A two-dimensional donor in a magnetic field, with a flux line: moment bounds

In effective atomic units H = ½(p + A)² − 1/r in the continuum plane, with A_φ = 0.1r + 0.25/r and no spin. Enclose E, the lowest level that goes as e^(imφ) with m = −1 and vanishes at the origin.

Bounds are rounded outwards (lower ones down, upper ones up). Gaps and percentages come from the printed numbers.

The radial potential is (9/32)/r² − 1/r − 0.075 + 0.005r². Without the charge, the lowest radial function is g = r^(3/4) exp(−0.05r²), at 0.1. Write E = 0.1 − b. Then b > 0, and dropping the r² term gives b ≤ 0.495.

The true radial function ψ is positive, so μⱼ = ∫rʲgψ dr are moments of a positive measure. Testing the equation against rʲg gives (b + 0.1j)μⱼ₊₁ = μⱼ + ½j(j + 3/2)μⱼ₋₁. From μ₀ = 1,
  μ₁ = 1/b
  μ₂ = (μ₁ + (5/4)μ₀)/(b + 0.1) = (20 + 25b)/[2b(1 + 10b)]
  μ₃ = (μ₂ + (7/2)μ₁)/(b + 0.2) = (135 + 475b)/[2b(1 + 10b)(1 + 5b)]
  μ₄ = (μ₃ + (27/4)μ₂)/(b + 0.3) = (5400 + 26375b + 16875b²)/[4b(1 + 10b)(1 + 5b)(3 + 10b)]
  μ₅ = (μ₄ + 11μ₃)/(b + 0.4) = (71550 + 437125b + 606875b²)/[4b(1 + 10b)(1 + 5b)(3 + 10b)(2 + 5b)]
  μ₆ = (μ₅ + (65/4)μ₄)/(b + 0.5) = (988200 + 6932250b + 13193125b² + 5484375b³)/[8b(1 + 10b)(1 + 5b)(3 + 10b)(2 + 5b)(1 + 2b)]

So every Hankel determinant of the moments is positive. Each is cleared of positive factors here, and solved within the interval left so far.
  μ₀μ₂ − μ₁²: −2 + 25b² > 0, so b ≥ 0.28284.
  μ₁μ₃ − μ₂²: −26 + 130b + 775b² − 625b³ > 0, which gains nothing at this precision.
  3×3, from μ₀ to μ₄: −24 + 144b + 450b² − 10525b³ − 30125b⁴ + 58125b⁵ + 171875b⁶ > 0, so b ≥ 0.40649.
  3×3, from μ₁ to μ₅: 324 − 32820b − 352650b² + 886875b³ + 16640000b⁴ + 35631250b⁵ − 44531250b⁶ − 131640625b⁷ > 0, which gains nothing at this precision.
  4×4, from μ₀ to μ₆: −19440 − 287712b − 1231080b² + 9787800b³ + 218655000b⁴ + 1465730000b⁵ + 1877303125b⁶ − 21800156250b⁷ − 98226015625b⁸ − 82992187500b⁹ + 311091796875b¹⁰ + 738574218750b¹¹ + 459228515625b¹² > 0, so b ≥ 0.45530.

Exact root isolation continues this, with abs(b) taken at the last upper bound:
last moment | degree in b | b ≥ | b ≤ | gap/abs(b) | seconds
μ₂ | 2 | 0.28 | 0.50 | 0.47 | <0.001
μ₃ | 3 | 0.28 | 0.50 | 0.47 | <0.001
μ₄ | 6 | 0.406 | 0.495 | 0.19 | 0.002
μ₅ | 7 | 0.406 | 0.495 | 0.19 | 0.003
μ₆ | 12 | 0.455 | 0.495 | 0.086 | 0.006
μ₇ | 14 | 0.455 | 0.478 | 0.049 | 0.007
μ₈ | 20 | 0.465 | 0.478 | 0.028 | 0.01
μ₉ | 22 | 0.4658 | 0.4686 | 0.0060 | 0.02
μ₁₀ | 30 | 0.4673 | 0.4686 | 0.0028 | 0.03
μ₁₁ | 33 | 0.46736 | 0.46768 | 6.8e-4 | 0.04
μ₁₂ | 42 | 0.46755 | 0.46768 | 2.8e-4 | 0.1
μ₁₃ | 45 | 0.467550 | 0.467583 | 7.1e-5 | 0.2
μ₁₄ | 56 | 0.467570 | 0.467583 | 2.8e-5 | 0.3
So −0.367583 ≤ E ≤ −0.367570. First-order theory gives b ≈ √0.1·Γ(5/4)/Γ(7/4) ≈ 0.3119, which understates the binding by 33%.